Two bosons on a ring with a barrier

Two bosons (ħ = m = 1) move in the continuum on a ring of circumference 4, with −2 ≤ x ≤ 2, in the potential v(x) = 0.5χ[−0.5, 0.5], where χ is 1 on its interval and 0 elsewhere. They have the Gaussian repulsion w(r) = 4 exp(−4r²) along the chord r = (4/π)|sin(πΔx/4)|. E is the lowest level without flux. What does a flux Φ of half a quantum do?

Bounds, including those on w and one-particle levels, are rounded outwards (lower ones down, upper ones up). Gaps come from the printed numbers.

The lowest one-particle levels are:
Φ | orbital | free wavenumber | energy to first order in v | certified at least
0 | 1 | 0 | 0 + 0.125 | 0.103
0 | 2, 3 | ±(1/2)π | 1.234 + 0.125 ± 0.080 | 1.276, 1.449
0 | 4, 5 | ±π | 4.935 + 0.125 ± 0 | 5.057, 5.067
½ | 1, 2 | ±(1/4)π | 0.308 + 0.125 ± 0.113 | 0.320, 0.528
Dropping w gives E ≥ 2 × 0.103 = 0.206, and w ≥ w(4/π) ≥ 0.006 raises that to 0.212.

A preliminary trial state gives E ≤ 0.79. Bazley's inequality w ≥ P[P(w + c)⁻¹P]⁻¹P − c holds for any projection P and shift c > 0. If P keeps the orbital products with energy under the cutoff 0.79 + c, all others stay at or above 0.79, and a finite matrix gives the bound. For the orbitals (1,1) alone, ⟨w⟩ ≈ 0.970 would become 1/0.9393 − 0.7 ≈ 0.365 at c = 0.7. The cutoff 1.49 keeps (1,1) and (1,2), where 1/(w + 0.7) ≈ [[0.939, 0], [0, 0.628]]. From unrounded entries and orbital energies, H becomes [[0.5725, 0], [0, 2.2723]], which gives 0.572. The final trial state's main configurations in the first eight orbitals have these uncertified weights.
orbitals | energy | in that matrix's lowest state | in the final trial state
(1,1) | 2 × 0.103 = 0.206 | 1.0000 | 0.8965
(2,2) | 2 × 1.276 = 2.552 | left out | 0.0552
(3,3) | 2 × 1.449 = 2.898 | left out | 0.0356
(1,3) | 0.103 + 1.449 = 1.552 | left out | 0.0116
(4,4) | 2 × 5.057 = 10.114 | left out | 0.0005
(5,5) | 2 × 5.067 = 10.134 | left out | 0.0005
all others | – | under 0.0005 | 0.0001

Rayleigh–Ritz gives upper bounds, and gaps are relative to w's effect, 0.583.
c | cutoff | states | lower | upper | gap | time
0.7 | 1.49 | 2 | 0.57 | 1.18 | 105% | 30 ms
3 | 3.79 | 6 | 0.771 | 0.800 | 5.0% | 30 ms
10 | 10.79 | 15 | 0.78863 | 0.78952 | 0.15% | 30 ms
30 | 30.79 | 38 | 0.789077 | 0.789091 | 0.0024% | 30 ms
At the fixed cutoff 10.79, c = 0.5 gives 0.78103, c = 5 gives 0.78789, c = 10 gives 0.78863 and c = 11 gives only the omitted states' 10.79 − 11 = −0.21. Altogether 0.789077 ≤ E ≤ 0.789091.

The same method encloses the other state.
state | bound without w | main orbitals and weight | lower | upper | minus E
lowest level at Φ = ½ | 0.640 | (1,1), 61% | 1.3250099 | 1.3250189 | [0.5359189, 0.5359419]
The flux raises the ground state by between 0.5359189 and 0.5359419.

Other repulsions give:
w | ground state at Φ = 0 | at Φ = ½ | shift
0.4 exp(−4r²) | [0.29963, 0.29965] | [0.76488, 0.76490] | [0.46523, 0.46527]
exp(−4r²) | [0.41872, 0.41875] | [0.91912, 0.91915] | [0.50037, 0.50043]
2 exp(−4r²) | [0.57653, 0.57657] | [1.10421, 1.10424] | [0.52764, 0.52771]
6 exp(−4r²) | [0.92438, 0.92441] | [1.45704, 1.45707] | [0.53263, 0.53269]